Choosing moments to bound the energy of borepin in the Pariser–Parr–Pople model

The molecule is C₆H₇B, with the SMILES B1C=CC=CC=C1. Its seven heavy atoms, numbered in that order, have one π orbital each, and the seven bonds are 1–2–…–7 and 1–7. The Hamiltonian is H = −t Σ hᵢⱼ + Σ εᵢnᵢ + U Σ nᵢ↑nᵢ↓ + Σ Vᵢⱼ(nᵢ − zᵢ)(nⱼ − zⱼ), where hᵢⱼ = Σσ (c†ᵢσ cⱼσ + h.c.) hops along a bond. Here t = 2.4 eV and U = 11.26 eV. The site energy εᵢ is 9 eV on boron 1, and 0 elsewhere. The core charge zᵢ is 0 on atom 1, and 1 elsewhere. The geometry is idealized as flat, with bonds of 1.4 Å and regular rings. The last sum has each pair of atoms once. At r Å apart, Vᵢⱼ is Ohno's form U/√(1 + (Ur/14.4)²) rounded to 0.01 eV, which at the shortest distances gives 7.59 eV at 1.40 Å, 5.09 eV at 2.523 Å and 4.24 eV at 3.15 Å.

E₀ is the lowest energy of this finite lattice model with six π electrons. Which of nine families of constraints raise a lower bound on it most cheaply?

Bounds are rounded outwards (lower ones down, upper ones up). Unless stated otherwise, gaps and percentages come from the printed numbers.

The Hückel levels are −4.437, −2.993, −1.677, 1.068, 2.514, 4.325 and 10.199 eV, so six free electrons close a shell below a gap of 2.745 eV, at a total of −18.21 eV. With the interaction, the best determinant found gives E₀ ≤ −14.653 eV, and a Lanczos vector of spin 0 over 1225 determinants gives E₀ ≤ −15.629 eV. Their difference, 0.976 eV, serves as the correlation energy.

A ground state makes the matrix ⟨A†B⟩ positive semidefinite for A, B in any list of operators, and has ⟨A†(Σnᵢ − 6)⟩ = 0, so the least ⟨H⟩ under these conditions is a lower bound. The first list has 1, cᵢσ, nᵢ, nᵢ↑nᵢ↓, cᵢ↑cᵢ↓, the spins Sᵢ and their adjoints. Averaging over spin rotations and the symmetry (2↔7, 3↔6, 4↔5) leaves 89 unknown moments, and the bound is −20.930 eV. No state has the optimal moments found. They make atom 4 empty, single and double with probabilities p₀ = 0.029, p₁ = 0.971 and p₂ = 0.000, for which Cauchy–Schwarz limits √(⟨h₃₄⟩² + ⟨h₄₅⟩²) to √(8p₁)(√p₀ + √p₂) = 0.47, yet they have √(1.295² + 1.328²) = 1.85.

At atom 1 the equations of motion are
  [c₁↑, H] = 9c₁↑ − 2.4c₂↑ − 2.4c₇↑ + 11.26n₁↓c₁↑ + φc₁↑,
  [n₁↓c₁↑, H] = 20.26n₁↓c₁↑ + φn₁↓c₁↑ − 2.4(n₁↓c₂↑ − S⁻₁c₂↓ + c†₂↓c₁↑c₁↓) − 2.4(n₁↓c₇↑ − S⁻₁c₇↓ + c†₇↓c₁↑c₁↓),
where φ = 7.59(n₂ − 1) + 7.59(n₇ − 1) + 5.09(n₃ − 1) + 5.09(n₆ − 1) + … is the potential of the other atoms.
They suggest some of these nine candidates, each taken together with adjoints, spin-rotated images and i ↔ j:
- Hubbard operators: nᵢ↓cᵢ↑ on the 7 atoms
- bond hops: c†ᵢσ cⱼσ′ on the 7 bonds
- spin-dressed electrons: Sᶻᵢcⱼ↑ + S⁻ᵢcⱼ↓ on the 7 bonds
- pair-dressed holes: c†ⱼ↓cᵢ↑cᵢ↓ on the 7 bonds
- spin-dressed Hubbard operators: Sᶻᵢ(nⱼ↓ − ½)cⱼ↑ + S⁻ᵢ(nⱼ↑ − ½)cⱼ↓ on the 7 bonds
- distant charge dressings: nᵢcₖ↑ on the 7 pairs i, k two bonds apart
- three-site operators: the spin-½ parts of c†cc, one factor per atom, on the 7 connected triples
- three-site density matrices: ρ ⪰ 0 on the 7 connected triples
- stationarity conditions: ⟨[H, A†B]⟩ = 0, true of any eigenstate, for A and B of the form cᵢ↑ or nᵢ↓cᵢ↑

Each round tries every candidate left. The table gives the share of the remaining gap that it closes, and in brackets the moments that it adds. Of those that close at least 2% and a third of the round's largest share, the best per added moment is kept. A row ends when its family is kept. We stop after six rounds. Figures for sets whose bounds aren't printed use unrounded values.

candidate | round 1 | round 2 | round 3 | round 4 | round 5 | round 6
Hubbard operators | 44% (33)
bond hops | 84% (105) | 74% (98)
spin-dressed electrons | 0% (88) | 2% (112) | 7% (101) | 9% (72) | 30% (257)
pair-dressed holes | 24% (81) | 0.3% (109) | 8% (101) | 3% (72) | 14% (250) | 16% (271)
spin-dressed Hubbard operators | 0% (102) | 1% (112) | 1% (112) | 5% (72) | 8% (275) | 7% (303)
distant charge dressings | 7% (88) | 37% (112) | 6% (98) | 9% (91) | 8% (279) | 12% (300)
three-site operators | 0% (420) | 1% (515) | 43% (450) | 29% (413)
three-site density matrices | 64% (268) | 47% (246) | 40% (213)
stationarity conditions | 0% (39) | 0% (39) | 0.2% (36) | 0.1% (36) | <0.1% (36) | <0.1% (36)

round | added | moments | largest block | seconds for the kept set | E₀ ≥ | gap/correlation energy
1 | Hubbard operators | 122 | 8 | 0.09 | −18.574 | 302%
2 | bond hops | 220 | 15 | 0.2 | −16.398 | 79%
3 | three-site density matrices | 433 | 15 | 0.6 | −16.088 | 47%
4 | three-site operators | 846 | 29 | 2.6 | −15.957 | 34%
5 | spin-dressed electrons | 1103 | 36 | 4.5 | −15.857 | 23%
6 | pair-dressed holes | 1374 | 43 | 6.6 | −15.820 | 20%

The distant charge dressings work together with the Hubbard operators: they raise the bound by 0.370 eV in round 1, but by 1.084 eV in round 2. Once the bond hops are in, the gain from three-site density matrices falls from 1.392 eV to 0.310 eV. Leaving one family out of the final set multiplies its gap by 1.16 (Hubbard operators), 4.1 (bond hops), 1.12 (three-site density matrices), 1.80 (three-site operators), 1.48 (spin-dressed electrons) and 1.19 (pair-dressed holes).

Here are some uncertified moments of the optima found, beside the symmetry-averaged trial state's. Some spin correlations are left out.

moment | round 1 | round 2 | round 6 | trial state
⟨n₁⟩ | 0.662 | 0.650 | 0.650 | 0.646
⟨n₂⟩ | 0.770 | 0.768 | 0.774 | 0.775
⟨n₃⟩ | 0.949 | 0.953 | 0.952 | 0.952
⟨n₄⟩ | 0.950 | 0.953 | 0.949 | 0.950
⟨n₁↑n₁↓⟩ | 0.075 | 0.061 | 0.071 | 0.076
⟨n₂↑n₂↓⟩ | 0.108 | 0.092 | 0.102 | 0.110
⟨n₃↑n₃↓⟩ | 0.182 | 0.162 | 0.169 | 0.181
⟨n₄↑n₄↓⟩ | 0.181 | 0.161 | 0.166 | 0.179
⟨h₁₂⟩ | 1.151 | 1.114 | 1.109 | 1.117
⟨h₂₃⟩ | 1.285 | 1.247 | 1.252 | 1.264
⟨h₃₄⟩ | 1.288 | 1.256 | 1.239 | 1.248
⟨h₄₅⟩ | 1.295 | 1.259 | 1.257 | 1.271
⟨S₁·S₂⟩ | – | – | −0.154 | −0.145
⟨S₂·S₃⟩ | – | – | −0.223 | −0.211
⟨S₃·S₄⟩ | – | – | −0.225 | −0.210
⟨S₄·S₅⟩ | – | – | −0.232 | −0.218

The mean occupations per one-electron orbital, each rounded on its own, are:

level | round 1 | round 2 | round 6 | trial state
−4.437 | 1.972 | 1.960 | 1.954 | 1.959
−2.993 | 1.948 | 1.910 | 1.896 | 1.910
−1.677 | 1.742 | 1.715 | 1.705 | 1.718
1.068 | 0.057 | 0.072 | 0.103 | 0.093
2.514 | 0.054 | 0.094 | 0.090 | 0.081
4.325 | 0.006 | 0.019 | 0.026 | 0.019
10.199 | 0.221 | 0.231 | 0.226 | 0.219

With the multipliers checked in interval arithmetic, the families kept give −15.820 ≤ E₀ ≤ −15.629 eV.